Ground-state bootstrap of coupled anharmonic modes

On the whole of ℝ², with ħ = 1, H = ½(p_x² + p_y²) + V and
  V = 0.5x² + 0.1x⁴ + y⁴ − 0.5x²y − 0.1xy.
Bound the ground energy E₀ on both sides.

Bounds, including derived ones, are rounded outwards (lower ones down, upper ones up). Widths, growth factors and percentages come from the printed numbers, and keep two significant digits.

The partial derivatives of V are
  V_x = 0.4x³ − xy + x − 0.1y
  V_y = 4y³ − 0.5x² − 0.1x
Stationarity, ⟨[H, O]⟩ = 0, gives
  O = xp_x: ⟨p_x²⟩ = 0.4⟨x⁴⟩ − ⟨x²y⟩ + ⟨x²⟩ − 0.1⟨xy⟩
  O = yp_y: ⟨p_y²⟩ = 4⟨y⁴⟩ − 0.5⟨x²y⟩ − 0.1⟨xy⟩
  O = p_x: 0.4⟨x³⟩ − ⟨xy⟩ + ⟨x⟩ − 0.1⟨y⟩ = 0
  O = p_y: 4⟨y³⟩ − 0.5⟨x²⟩ − 0.1⟨x⟩ = 0
So E₀ = ⟨ε⟩, with ε = 0.3x⁴ + 3y⁴ − 1.25x²y + x² − 0.2xy.

Every state has ⟨O†O⟩ ≥ 0, and the ground state also has ⟨O†[H, O]⟩ ≥ 0, as O cannot lower its energy. For O = ∂_x + W, with a polynomial W, these are ⟨P⟩ ≥ 0 and ⟨N⟩ ≥ 0, where
  P = xV_x + W² − W_x, N = ½V_xx − 2WV_x + 0.5|∇W|², and likewise in the other variables.

From below:
  O = ∂_x + x: P₁ = 0.4x⁴ − x²y + 2x² − 0.1xy − 1
  O = ∂_y + 0.1 + 1.2y − 0.4x² + 0.2y²: P₂ = 0.16x⁴ − 0.16x²y² + 4.04y⁴ − 1.46x²y + 0.48y³ − 0.08x² − 0.1xy + 1.48y² − 0.16y − 1.19
  ε − 0.5P₁ − 0.5P₂ = 0.02x⁴ + 0.08x²y² + 0.98y⁴ − 0.02x²y − 0.24y³ + 0.04x² − 0.1xy − 0.74y² + 0.08y + 1.095
This equals 0.92 + vᵀGv, where the positive pivots of G's Gaussian elimination show that it is a sum of squares:
  v = (y², xy, x², y, 1), G = [0.98, 0, −0.038, −0.12, −0.39; 0, 0.156, 0, 0, −0.05; −0.038, 0, 0.02, −0.01, 0.02; −0.12, 0, −0.01, 0.04, 0.04; −0.39, −0.05, 0.02, 0.04, 0.175], pivots ≈ 0.98, 0.16, 0.019, 0.014, 0.0014
Hence E₀ ≥ 0.92.

From above:
  O = ∂_x + 1.4x: N₃ = −1.12x⁴ + 2.8x²y − 2.2x² + 0.28xy − 0.5y + 1.48
  O = ∂_y + 2.8y: N₄ = −22.4y⁴ + 2.8x²y + 0.56xy + 6y² + 3.92
  −ε − 0.4N₃ − 0.2N₄ = 0.148x⁴ + 1.48y⁴ − 0.43x²y − 0.12x² − 0.024xy − 1.2y² + 0.2y − 1.376
This equals −1.82 + vᵀGv:
  v = (y², xy, x², y, 1), G = [1.48, 0, −0.02, 0, −0.76; 0, 0.04, 0, 0, −0.012; −0.02, 0, 0.148, −0.215, −0.06; 0, 0, −0.215, 0.32, 0.1; −0.76, −0.012, −0.06, 0.1, 0.444], pivots ≈ 1.5, 0.040, 0.15, 0.0071, 0.016
Hence E₀ ≤ 1.82.

Give weight 1 to x and y and weight 2 to each momentum. Both conditions, for all O up to a total weight, and stationarity, for products of two such O, form a semidefinite program in the moments. Its least and greatest ⟨H⟩ bound E₀, and its duals are checked exactly. The width between the bounds is relative to the zero-point energy, E₀ − min V ≈ 1.21.

constraints | free moments | lower | upper | width | seconds
⟨V⟩ with position moments only | 14 | −0.0001 | none | — | 0.02
weight 2, without ⟨O†[H, O]⟩ ≥ 0 | 11 | 0.98 | none | — | 0.02
weight 2 (8 operators) | 17 | 0.98 | 1.68 | 0.58 | 0.04
weight 3 (16 operators) | 35 | 1.2108 | 1.242 | 0.026 | 0.1
weight 4 (30 operators) | 52 | 1.213727 | 1.21423 | 4.2×10⁻⁴ | 0.5
weight 5 (50 operators) | 85 | 1.21374162 | 1.21374235 | 6.0×10⁻⁷ | 3
weight 6 (80 operators) | 115 | 1.21374165 | 1.21374167 | 1.7×10⁻⁸ | 13

Trial states give E₀ ≤ 1.2200 (Hartree product) and E₀ ≤ 1.21374166 (44 oscillator states a variable). The bootstrap's upper bound passes the first at weight 4.

With constraints left out at weight 4, each bound's distance from the opposite end of the best interval, [1.21374165, 1.21374166], grows by the factor in brackets:

restriction | lower | upper
momenta appear in no product | 1.2063 (×510) | 1.60 (×790)
⟨O†O⟩ only without momenta | 1.06 (×10000) | 1.283 (×140)
⟨O†[H, O]⟩ ≥ 0 only to weight 3, stationarity kept | 1.2110 (×190) | 1.242 (×58)
⟨O†O⟩ only to weight 3 | 1.2116 (×150) | 1.2230 (×19)
no O of weight 4 acts on y | 1.2115 (×150) | 1.238 (×50)

The same constraints bound other means. The further columns are uncertified.

mean of | certified at weight 4 | a loose optimum at weight 2, without ⟨O†[H, O]⟩ ≥ 0 | Hartree product state
x | [0.01084, 0.01097] | 0.015 | 0.0050
y | [0.07085, 0.07146] | 0.050 | 0.070
x² | [0.43036, 0.43061] | 0.47 | 0.42
y² | [0.29239, 0.29330] | 0.40 | 0.29
xy | [0.01009, 0.01024] | 0.019 | 0.00035
x⁴ | [0.53529, 0.53586] | 0.22 | 0.51
p_x² | [0.58938, 0.58956] | 0.53 | 0.60

The covariance of x and y is in [0.00930, 0.00948], so they are correlated. The variance of y is at least 0.287, so the dipole sum rule makes its polarizability at least 4 × 0.287² ≥ 0.329. A Gaussian with variances 0.42 and 0.27, centred at (0, 0.06), gives E₀ ≤ 1.2355, above the best upper bound by 1.8% of the zero-point energy.